Binary alloy on the hcp lattice, with V₁, V₁′, V₄ and W

The infinite hcp lattice consists of the integer points (x, y, z) with x − y ≡ 0 mod 3 for even z and x − y ≡ 1 mod 3 for odd z, with metric R² = x² + xy + y² + 2z². Each site has an occupation n = 0 or 1, and H = Σ V nᵢnⱼ + Σ W nᵢnⱼnₖ, counting each pair once, with couplings labelled by symmetry class. A solute atom has n = 1, and a host atom n = 0. W acts on every image of the right triangle (0,0,0), (1,1,0), (0,2,1) (12 per site).

class | R² | example | pairs per site
1 | 3 | (0,0,0) to (1,1,0), Δz = 0 | 3
1′ | 3 | (0,0,0) to (1,0,1), Δz = ±1 | 3
4 | 9 | (0,0,0) to (2,1,1), Δz = ±1 | 6

Bound the least energy per site E₀ at each concentration θ from 0 to 1, for (V₁, V₁′, V₄, W) = (20, 9, 2, −7) and (4, −4, −1, 1).

With spatial averages θ = ⟨n⟩, P = ⟨nᵢnⱼ⟩ and T = ⟨nᵢnⱼnₖ⟩, the energy per site is E = 3V₁P₁ + 3V₁′P₁′ + 6V₄P₄ + 12WT. An inequality that holds in every state of a small cluster can be averaged over all the cluster's symmetry images. That makes it a linear constraint on these moments in any configuration, periodic or not. Below, a, b, c, … are the values on a cluster's sites, in order, and brackets give the classes of their pairs. Coexisting domains of two structures attain the chord between their points (θ, E). Kanamori's method proves a chord to be E₀ by writing E minus the chord as a sum of nonnegative terms.

For (20, 9, 2, −7), E = 60P₁ + 27P₁′ + 12P₄ − 84T. A search of periodic cells suggests these structures, with moments (θ, P₁, P₁′, P₄, T):
I: the pure host; (0, 0, 0, 0, 0); E = 0
II: solute atoms only at (0,0,0), (0,2,1), with periods (0,0,2), (2,2,0), (−2,4,0) (8-site cell, D0₁₉ order); (1/4, 0, 0, 0, 0); E = 0
III: solute atoms only where x − y ≡ 0, 7 mod 9 (6-site cell, space group Cmcm); (1/3, 1/9, 1/9, 0, 1/9); E = 1/3
IV: solute atoms only where x + y ≡ 0 mod 2 (4-site cell, B19 order); (1/2, 1/6, 1/6, 1/6, 1/6); E = 5/2
V: host atoms only at (0,0,0), (0,2,1), with periods (0,0,2), (2,2,0), (−2,4,0) (8-site cell, D0₁₉ order); (3/4, 1/2, 1/2, 1/2, 1/2); E = 15/2
VI: the pure solute; (1, 1, 1, 1, 1); E = 15

On the right triangle a (0,0,0), b (1,1,0), c (0,2,1) [bc in class 1′; abc in T], L₁ = ⟨bc(1−a)⟩ = P₁′ − T ≥ 0.
On the right triangle a (0,0,0), b (1,1,0), c (0,2,1) [ab in class 1; abc in T], L₂ = ⟨ab(1−c)⟩ = P₁ − T ≥ 0.
Chord I–II is exact, as E = 27L₁ + 57L₂ + 3P₁ + 12P₄ ≥ 0.
On a (0,0,0), b (1,1,0), c (−1,2,0), d (0,−1,1), e (−2,0,1), f (1,0,1), g (0,2,1), add these lines, whose means follow the arrows:
  −(b + c + d + g) → −4θ
  bc + de + fg → 3P₁
  af + bf + bg + cg → 4P₁′
  bd + cd + ce → 3P₄
  dg − ef → 0, in a further class 4′, with R² = 9
  −(acf + ade + bcf + cfg) → −4T
Over 2⁷ states the least sum is −1, so L₃ = 1 − 4θ + 3P₁ + 4P₁′ + 3P₄ − 4T ≥ 0.
Chord II–III is exact, as E − (4θ − 1) = 23L₁ + 57L₂ + L₃ + 9P₄ ≥ 0.
On a (0,0,0), b (1,1,0), c (−1,2,0), d (0,3,0), e (1,0,1), f (−1,1,1), g (0,2,1), add:
  b + c − 2(a + e + f + g) → −6θ
  2(ab + ac + bc + ef + eg + fg) − 3(bd + cd) → 6P₁
  2(ae + af + bg + cg) + be + cf → 10P₁′
  3(de + df) → 6P₄
  2ag − (bf + ce) → 0, in a further class 2, with R² = 6
  −(bce + bcf + bef + cef) − 2(abg + acg + aeg + afg + bfg + ceg) → −16T
Over 2⁷ states the least sum is −2, so L₄ = 1 − 3θ + 3P₁ + 5P₁′ + 3P₄ − 8T ≥ 0.
Chord III–IV is exact, as E − (13θ − 4) = 8L₁ + 48L₂ + L₃ + 3L₄ ≥ 0.
On the rhombus a (0,0,0), b (1,1,0), c (0,−1,1), d (1,0,1) [ab, cd in class 1; ac, ad, bd in 1′; bc in 4], the integer N = a+b+c+d has ⟨N⟩ = 4θ and ⟨N²⟩ = 4θ + 4P₁ + 6P₁′ + 2P₄, so (N−2)(N−3) ≥ 0 gives L₅ = 3 − 8θ + 2P₁ + 3P₁′ + P₄ ≥ 0.
On a (0,0,0), b (1,1,0), c (−1,2,0), d (0,3,0), e (1,0,1), f (−1,1,1), g (2,1,1), k (0,2,1), add:
  −(b + d + g + k) − 2(c + e) − 4(a + f) → −16θ
  3(ac + ef) + ab + bc + ek + fk − 2(cd + eg) → 6P₁
  2af + ae + cf → 4P₁′
  3(cg + de) + 2(ag + df) → 10P₄
  ak + bf − 2dg → 0, in class 2
  −(abf + aek + afk + bcf) − 2(ace + cef) → −8T
Over 2⁸ states the least sum is −6, so L₆ = 3 − 8θ + 3P₁ + 2P₁′ + 5P₄ − 4T ≥ 0.
Chord IV–V is exact, as E − (20θ − 15/2) = (175/8)L₁ + (421/8)L₂ + (1/8)L₅ + (19/8)L₆ ≥ 0.
On (0,0,0), (2,1,1) [in class 4], L₇ = ⟨(1−a)(1−b)⟩ = 1 − 2θ + P₄ ≥ 0.
On (0,0,0), (1,1,0) [in class 1], L₈ = ⟨(1−a)(1−b)⟩ = 1 − 2θ + P₁ ≥ 0.
Chord V–VI is exact, as E − (30θ − 15) = 27L₁ + 57L₂ + 12L₇ + 3L₈ ≥ 0.

The formation energies E − 15θ are −15/4 (II), −14/3 (III), −5 (IV) and −15/4 (V). A linear program at fixed θ also bounds E₀, starting from the range that the one-site moment leaves each term alone (Fréchet's inequalities). The table gives its bound at the θ of II, III, IV and V as larger clusters are admitted, and the worst gap there, relative to the 51/4 by which V beats a random arrangement with the same θ, which has E = 81/4.

θ | 1/4 | 1/3 | 1/2 | 3/4 | gap
each term alone (Fréchet) | −21 | −28 | −42 | −27/2 | 349%
plus L on ≤ 3 sites | 0 | 0 | 0 | 15/2 | 20%
plus L on ≤ 4 sites | 0 | 0 | 3/5 | 15/2 | 15%
plus L on ≤ 7 sites | 0 | 1/3 | 5/2 | 15/2 | 0
plus L on ≤ 8 sites | 0 | 1/3 | 5/2 | 15/2 | 0

For (4, −4, −1, 1), E = 12P₁ − 12P₁′ − 6P₄ + 12T. The candidates are:
I: θ = 0, E = 0
VII: solute atoms only where x + y + z ≡ 0 mod 2 (4-site cell, space group Pmmn); (1/2, 1/6, 1/3, 1/3, 0); E = −4
VIII: host atoms only where 4x − y ≡ 0, 1, 7, 12 mod 18 (12-site cell, space group P2₁/m); (2/3, 7/18, 4/9, 19/36, 1/6); E = −11/6
IX: host atoms only at (0,0,0), (1,0,1), with periods (0,0,2), (2,2,0), (−2,4,0) (8-site cell, space group Cmcm); (3/4, 1/2, 7/12, 7/12, 1/3); E = −1/2
X: host atoms only where 4x − y ≡ 0, 7 mod 18 (12-site cell, space group P2₁/m); (5/6, 2/3, 2/3, 3/4, 1/2); E = 3/2
VI: θ = 1, E = 6

On (0,0,0), (1,1,0), (1,0,1) [ab in 1; ac, bc in 1′], (a+b−c)(a+b−c−1) ≥ 0 gives L₉ = θ + P₁ − 2P₁′ ≥ 0.
On (0,0,0), (1,1,0), (0,2,1) [ab in 1; bc in 1′; abc in T], L₁₀ = ⟨b(1−a)(1−c)⟩ = θ − P₁ − P₁′ + T ≥ 0.
On the tetrahedron a (0,0,0), b (1,1,0), c (−1,2,0), d (0,−1,1) [ab, ac, bc in 1; ad in 1′; bd, cd in 4], N = a+b+c−d has ⟨N⟩ = 2θ and ⟨N²⟩ = 4θ + 6P₁ − 2P₁′ − 4P₄, so N(N−1) ≥ 0 gives L₁₁ = θ + 3P₁ − P₁′ − 2P₄ ≥ 0.
Chord I–VII is exact, as E + 8θ = 4L₉ + L₁₀ + 3L₁₁ + 11T ≥ 0.
On the sites of L₁₁, N = a+b+c−d has ⟨N⟩ = 2θ and ⟨N²⟩ = 4θ + 6P₁ − 2P₁′ − 4P₄, so (N−1)(N−2) ≥ 0 gives L₁₂ = 1 − θ + 3P₁ − P₁′ − 2P₄ ≥ 0.
On the square a (0,0,0), b (1,1,0), c (−1,1,1), d (0,2,1), add:
  −(a + b + c + d) → −4θ
  abc + abd + acd + bcd → 4T
Over 2⁴ states the least sum is −2, so L₁₃ = 1 − 2θ + 2T ≥ 0.
On a (2,−1,0), b (0,0,0), c (3,0,0), d (1,1,0), e (−1,2,0), f (1,0,1), g (2,1,1), k (0,2,1), l (1,3,1), add:
  −2(c + e + l) − 3(a + b + g + k) − 4d → −22θ
  2(ab + cd + de + gk + gl + kl) + ac + ad + bd + be → 16P₁
  −(dg + dk) − 2(af + bf) → −6P₁′
  −(ck + cl + eg + el) → −4P₄
  acf + adg + afg + bdk + bef + bfk + cfg + efk → 8T
Over 2⁹ states the least sum is −12, so L₁₄ = 6 − 11θ + 8P₁ − 3P₁′ − 2P₄ + 4T ≥ 0.
On a (2,−1,0), b (0,0,0), c (3,0,0), d (1,1,0), e (−1,2,0), f (2,2,0), g (0,3,0), k (1,0,1), l (2,1,1), m (0,2,1), add:
  −3(a + b + c + e + f + g) − 8d → −26θ
  2(ab + ad + bd + cd + cf + de + df + dg + eg) → 18P₁
  −2(ak + bk + cl + em + fl + gm) → −12P₁′
  ack + acl + akl + bek + bem + bkm + ckl + ekm + fgl + fgm + flm + glm → 12T
Over 2¹⁰ states the least sum is −14, so L₁₅ = 7 − 13θ + 9P₁ − 6P₁′ + 6T ≥ 0.
Chord VII–VIII is not proved: E − (13θ − 361/34) = (81/17)L₁₀ + (39/17)L₁₂ + (27/34)L₁₃ + (12/17)L₁₄ + (8/17)L₁₅ ≥ 0 falls 2/17 short, at moments (11/17, 6/17, 15/34, 33/68, 5/34) for which no structure was found.
On a (0,0,0), b (1,1,0), c (−1,2,0), d (2,2,0), e (0,3,0), f (1,0,1), g (−1,1,1), k (0,2,1), add:
  −(d + e + k) − 2(a + g) − 3(b + c) → −13θ
  ac + bc + bd + be + ce + de + gk → 7P₁
  −ek → −P₁′
  −(df + ef) → −2P₄
  abg + afk + cfg → 3T
Over 2⁸ states the least sum is −7, so L₁₆ = 7 − 13θ + 7P₁ − P₁′ − 2P₄ + 3T ≥ 0.
Chord VIII–IX is not proved: E − (16θ − 847/67) = (387/67)L₁₀ + (132/67)L₁₂ + (6/67)L₁₄ + (34/67)L₁₅ + (63/67)L₁₆ ≥ 0 falls 19/134 short, at moments (46/67, 27/67, 33/67, 69/134, 14/67) for which no structure was found.
On the regular octahedron a (0,0,0), b (1,1,0), c (−1,2,0), d (1,0,1), e (−1,1,1), f (0,2,1), add:
  −10(a + b + c + d + e + f) → −60θ
  2(ab + ac + bc + de + df + ef) → 12P₁
  2(ad + ae + bd + bf + ce + cf) → 12P₁′
  abe + abf + acd + acf + adf + aef + bcd + bce + bde + bef + cde + cdf → 12T
Over 2⁶ states the least sum is −28, so L₁₇ = 7 − 15θ + 3P₁ + 3P₁′ + 3T ≥ 0.
Chord IX–X is exact, as E − (24θ − 37/2) = 12L₈ + (21/2)L₁₀ + 3L₁₂ + (1/2)L₁₇ ≥ 0.
On (0,0,0), (1,0,1) [in class 1′], L₁₈ = ⟨(1−a)(1−b)⟩ = 1 − 2θ + P₁′ ≥ 0.
Chord X–VI is exact, as E − (27θ − 21) = 15L₈ + 12L₁₀ + 3L₁₂ + 3L₁₈ ≥ 0.
The formation energies E − 6θ are −7 (VII), −35/6 (VIII), −5 (IX) and −7/2 (X). At θ = 1/2 the linear program's bound, with Fréchet's inequalities always kept, drops from −4 to −21/5 without L₁₀. No other single L matters there.

The searches whose results were kept took 3 s.